Onsager's bound for 28 line charges in a round harmonic trap

28 classical line charges (or point vortices) move in a plane: 4 of kind A (charge q = 1, stiffness s = 1), 10 of kind B (charge q = 2, stiffness s = 4), 2 of kind C (charge q = 1, stiffness s = 6) and 12 of kind D (charge q = 2, stiffness s = 8). A pair at distance r has the energy −qq′ ln r, and the trap gives each particle qsρ²/2, where ρ is its distance from the centre. A charge 10 of the same sign is fixed at the centre. Enclose the lowest energy E₀.

Bounds are rounded outwards (lower ones down, upper ones up). Percentage gaps come from the printed bounds.

Onsager's idea is to smear each charge over a disc of radius a. By Newton's theorem that can only lower the repulsions, and it adds the self-energy q²(1/8 − ½ ln a). The result is a charged fluid, whose energy is convex in its density, so it can't lie below the fluid's equilibrium.

The fluid. A layer that encloses the charge y balances at ρ² = y/s, and adds (y/2)(1 − ln(y/s)) per unit charge, whose integral is y²(3/8 − ¼ ln(y/s)). Stiffer kinds lie inside, with empty gaps between them.
kind | y | ρ | energy
D | 10 to 34 | 1.118 to 2.062 | −16.58
C | 34 to 36 | 2.38 to 2.449 | −26.73
B | 36 to 56 | 3 to 3.742 | −667.12
A | 56 to 60 | 7.483 to 7.746 | −355.03
The total is −1065.46.

Smearing also raises a particle's trap energy by (1/4)qsa². The two costs are least at a² = q/s, when the disc has the fluid's density, and then total q²(3/8 − ½ ln a). The table uses the unrounded a.
kind | a | cost each | cost in all
A | 1 | 0.375 | 1.50
B | 0.7071 | 2.19315 | 21.93
C | 0.4082 | 0.82294 | 1.65
D | 0.5 | 2.88629 | 34.64
Subtracting 59.72 gives E₀ ≥ −1125.18.

The best of 300 numerical descents gives −1125.18 ≤ E₀ ≤ −1117.36. Its particles lie at these ρ:
kind | fluid | crystal | 2a | median distance to the nearest particle of any kind
A | 7.48–7.75 | 4 at 7.57–7.58 | 2.00 | 4.44
B | 3.00–3.74 | 10 at 3.33–3.36 | 1.41 | 1.73
C | 2.38–2.45 | 2 at 2.43 | 0.82 | 1.03
D | 1.12–2.06 | 12 at 1.57–1.66 | 1.00 | 0.83

Overlapping discs account for 1.3% of the gap (uncertified, from unrounded values): 12 DD pairs within 1.00, the closest at 0.82. The rest is the smeared crystal's energy above the fluid's. Relative to Σq² = 94, the gap is 8.3%. Other shapes, each at its best size, do no better:
smearing | lower bound | gap
hollow rings | −1129.8 | 13%
Gaussian clouds | −1127.00 | 10%
discs of one radius, 0.571 | −1127.03 | 10%